Is there a gap in a qubit chain with the move 001 ↔ 010?

Each site of an infinite chain has the states |0⟩, |1⟩, and H = Σhᵢ, where hᵢ acts on 3 consecutive sites as P₁ + 2P₂, with orthogonal projectors on
P₁: |001⟩ − 2|010⟩
P₂: the span of |011⟩, |110⟩
Bound Δ, the infimum of the positive spectrum over all finite defects and domain walls between zero-energy states.

All bounds are rounded outwards (lower ones down, upper ones up). The percentage after “at least” comes from the printed bounds, and is rounded down.

The moves conserve the count N(1). Up to period 3, the repeating patterns on which no term acts are 0 and 1.

Upper bounds. H maps a finite defect in such patterns only to other shapes and positions of it, and any positive level among these is at least Δ (z is the Bloch phase per step, tried at ±1). A search of hundreds of defects for low levels gave these examples:
- …111 00 111… and …111 010 111… form a closed class, which stays in place. On it 5H = [[21,−2], [−2,24]]. Here the lowest level is 4.
- …111 000… cannot move. On it H = 2.
- …000 1 000… only hops, in steps of 1. On it 5H = 5 − 2z − 2z⁻¹. At z = 1 this is 1/5.

On 4 sites, h₁+h₂ splits the strings on which it acts into connected classes:
0001 0010 0100: [[1,−2,0], [−2,5,−2], [0,−2,4]]/5, eigenvalues 0, 3/5, 7/5
0011 0101: [[11,−2], [−2,4]]/5, characteristic polynomial 5x² − 15x + 8, eigenvalues (15 − √65)/10, (15 + √65)/10
0110: 4
0111 (and 4 more with this spectrum): 2
1001 1010: [[1,−2], [−2,4]]/5, eigenvalues 0, 1

On 5 sites, h₁+h₂+h₃ has these classes:
00001 00010 00100 01000: [[1,−2,0,0], [−2,5,−2,0], [0,−2,5,−2], [0,0,−2,4]]/5, characteristic polynomial x(x − 1)(25x² − 50x + 17), eigenvalues 0, (5 − 2√2)/5, 1, (5 + 2√2)/5
00011 00101 00110 01001 01010: [[11,−2,0,0,0], [−2,5,0,−2,0], [0,0,21,0,−2], [0,−2,0,5,−2], [0,0,−2,−2,8]]/5, characteristic polynomial 625x⁵ − 6250x⁴ + 22400x³ − 35950x² + 25399x − 6064, eigenvalues 0.478, 1.14, 1.78, 2.33, …
00111 01011 (and 1 more with this spectrum): [[11,−2], [−2,14]]/5, eigenvalues 2, 3
01100 (and 4 more with this spectrum): 4
01111 (and 5 more with this spectrum): 2
10001 10010 10100: [[1,−2,0], [−2,5,−2], [0,−2,4]]/5, eigenvalues 0, 3/5, 7/5
10011 10101: [[11,−2], [−2,4]]/5, characteristic polynomial 5x² − 15x + 8, eigenvalues (15 − √65)/10, (15 + √65)/10

Lower bounds. Let εₘ be the least nonzero level of m consecutive terms with open ends. Terms more than 2 apart commute, so their products are ≥ 0, and ‖h‖ ≤ 2. Squaring the block and adding its translates, as Knabe did, then gives Δ ≥ (mεₘ − 2² × 2)/(m − 2), which no length below makes positive. A semidefinite program also finds a γ for which H² − γH splits into positive m-term pieces and positive distant products, so Δ ≥ γ.
m | largest matrix | εₘ ≥ | in the class of | unknowns in the program | γ | seconds
3 | 5 | 0.4343 | 00001 | 13 | 0.199999 | 0.05
4 | 9 | 0.3527 | 000001 | – | not run | 0.01
5 | 14 | 0.3071 | 0000001 | – | not run | 0.03
6 | 28 | 0.2792 | 00000001 | – | not run | 0.05
7 | 48 | 0.2608 | 000000001 | – | not run | 0.09
8 | 90 | 0.2482 | 0000000001 | – | not run | 0.2
9 | 165 | 0.2391 | 00000000001 | – | not run | 0.3

A short certificate, checked exactly, is M = (1/2){h₁,h₂} + (1/2){h₂,h₃} + {h₁,h₃} + ΣᵢΣ_P aᵢ(P) g(P) Pᵢ ≥ 0, where h = Σg(P) P:
projector | g | a₁, a₂, a₃ | g − Σa
P₁ | 1 | 1/5, 2/5, 1/5 | 1/5
P₂ | 2 | 1/2, 1/2, 4/5 | 1/5
The anticommutators have total weight 1 at each distance up to 2, as in H², and farther terms commute and have products ≥ 0. So the translates of M add up to at most H² − (1/5)H, and Δ ≥ 1/5. On each class of connected states on which a term acts, M is
00001 00010 00100 01000: [[1,−3,2,0], [−3,10,−9,2], [2,−9,13,−6], [0,2,−6,4]]/25, eigenvalues 0 (×2), 1/5, 23/25
00011 00101 00110 01001 01010: [[52,−15,0,2,0], [−15,13,0,−8,4], [0,0,196,4,−40], [2,−8,4,13,−18], [0,4,−40,−18,40]]/25, eigenvalues 0.00422, 0.360, 1.64, 2.32, …
00111 01011: [[36,−32], [−32,124]]/25, characteristic polynomial 125x² − 800x + 688, eigenvalues (80 − 4√185)/25, (80 + 4√185)/25
01100 (and 1 more with this spectrum): 6
01110 (and 1 more with this spectrum): 53/5
01111 (and 4 more with this spectrum): 1
10001 10010 10100: [[1,−3,2], [−3,10,−8], [2,−8,8]]/25, characteristic polynomial x(625x² − 475x + 21), eigenvalues 0, (19 − √277)/50, (19 + √277)/50
10011 10101: [[52,−14], [−14,8]]/25, characteristic polynomial 125x² − 300x + 44, eigenvalues (30 − 2√170)/25, (30 + 2√170)/25
10110: 33/5
11001 11010: [[46,−42], [−42,109]]/25, eigenvalues 1, 26/5
11110: 8/5

The certificate meets the last defect's level, so Δ = 1/5 exactly. The level ε₉ exceeds Δ by at least 19%.